Weighted Anderson clusters for the spin-3/2 Heisenberg J₂–J₃ chain

Each site n ∈ ℤ has a spin Sₙ of length 3/2 (ħ = 1), and

H = Σₙ [Sₙ·Sₙ₊₂ + 0.5 Sₙ·Sₙ₊₃].

Bound the ground-state energy per site, e, by sharing each coupling among its copies in a finite cluster, equally and then optimally.

Gaps come from the printed, rounded bounds.

If the translates of K add up to H, then e is at least K's lowest level. All bounds are verified and rounded outwards. On S₁…S₄, equal shares give

K = (1/2) (S₁·S₃ + S₂·S₄ + S₁·S₄).

For total spin 0, with S₁ + S₂ of length 0, 1, 2 or 3, the matrix is [[0, −5√3/8, 0, 0], [−5√3/8, −3/4, −√15/5, 0], [0, −√15/5, −9/4, −3√35/40], [0, 0, −3√35/40, −9/2]]. The lowest sectors of K begin at −4.591 for total spin 0 (4 multiplets), −4.352 for 1 (9), −3.778 for 2 (11) and −2.756 for 3 (10). So e ≥ −4.591.

On S₁…S₅, equal shares give

K = (1/3) (S₁·S₃ + S₂·S₄ + S₃·S₅) + (1/4) (S₁·S₄ + S₂·S₅).

The lowest sectors of K begin at −3.8083 for total spin ½ (20 multiplets), −3.463 for 3/2 (34), −2.838 for 5/2 (36) and −2.013 for 7/2 (30). So e ≥ −3.809.

The lowest multiplet has ⟨S₁·S₃⟩ = −2.71, ⟨S₂·S₄⟩ = −3.03 and ⟨S₃·S₅⟩ = −2.71. To first order, moving part of a positive coupling to a copy with a higher mean raises the level. Optimizing and rounding gives

K = 0.395 S₁·S₃ + 0.21 S₂·S₄ + 0.395 S₃·S₅ + 0.25 S₁·S₄ + 0.25 S₂·S₅.

The lowest sectors of K begin at −3.778 for total spin ½, −3.456 for 3/2, −2.923 for 5/2 and −2.203 for 7/2. So e ≥ −3.778. This cluster's −3.777 in the table below uses the shares before rounding.

Matrix-product states of bond dimension χ give e ≤ −2.485 (χ = 2), −2.776 (χ = 4), −3.038 (χ = 8), −3.150 (χ = 16), −3.196 (χ = 32) and −3.207 (χ = 48). The table has each cluster's lower bound with equal shares, that level's total spin, and the bound with optimized shares. A gap is the distance to −3.207 as a fraction of |e| ≈ 3.207.

cluster | states | equal shares | total spin | gap | optimized | gap | time
S₁…S₄ | 256 | −4.591 | 0 | 43% | −4.591 | 43% | 0.01 s
S₁…S₅ | 1024 | −3.809 | ½ | 19% | −3.777 | 18% | 0.04 s
S₁…S₆ | 4096 | −3.592 | 1 | 12% | −3.562 | 11% | 0.1 s
S₁…S₇ | 16384 | −3.498 | 3/2 | 9.1% | −3.444 | 7.4% | 0.6 s

So −3.444 ≤ e ≤ −3.207. The lower bound comes from the row S₁…S₇, whose shares are listed below. On S₁…S₆ optimizing gains 0.030. With the rest kept equal, reweighting Sₙ·Sₙ₊₂ alone recovers 26% of the unrounded gain; Sₙ·Sₙ₊₃ alone, 8% (separate gains need not add up).

On S₁…S₇, the rounded shares below, listed from left to right, prove e ≥ −3.444. At the optimum, some state of the lowest level gives all copies of a term one mean. The means are uncertified.

term | copies' means at equal shares | new shares | common mean at the optimum | trial state
Sₙ·Sₙ₊₂ | −3.18, −2.56, −1.05, −2.56, −3.18 | 0.16, 0.18, 0.32, 0.18, 0.16 | −2.508 | −2.414
Sₙ·Sₙ₊₃ | −1.61, −2.35, −2.35, −1.61 | 0.12, 0.13, 0.13, 0.12 | −1.871 | −1.586

Periodic rings have the uncertified energies per site −2.0990 for 7 sites (above [−3.444, −3.207]) and −3.0127 for 8 (above).

With coupling J on Sₙ·Sₙ₊₃, the cluster S₁…S₅ has these rounded best shares. The upper bounds use χ ≤ 16.

J | equal-share bound | shares of Sₙ·Sₙ₊₂ | Sₙ·Sₙ₊₃ | e ≥ | e ≤
0.25 | −3.328 | 0.4, 0.2, 0.4 | 0.125, 0.125 | −3.318 | −2.846
0.75 | −4.390 | 0.3, 0.4, 0.3 | 0.375, 0.375 | −4.381 | −3.592
1 | −5.133 | 0.31, 0.38, 0.31 | 0.5, 0.5 | −5.128 | −4.108
1.5 | −6.647 | 0.325, 0.35, 0.325 | 0.75, 0.75 | −6.646 | −5.246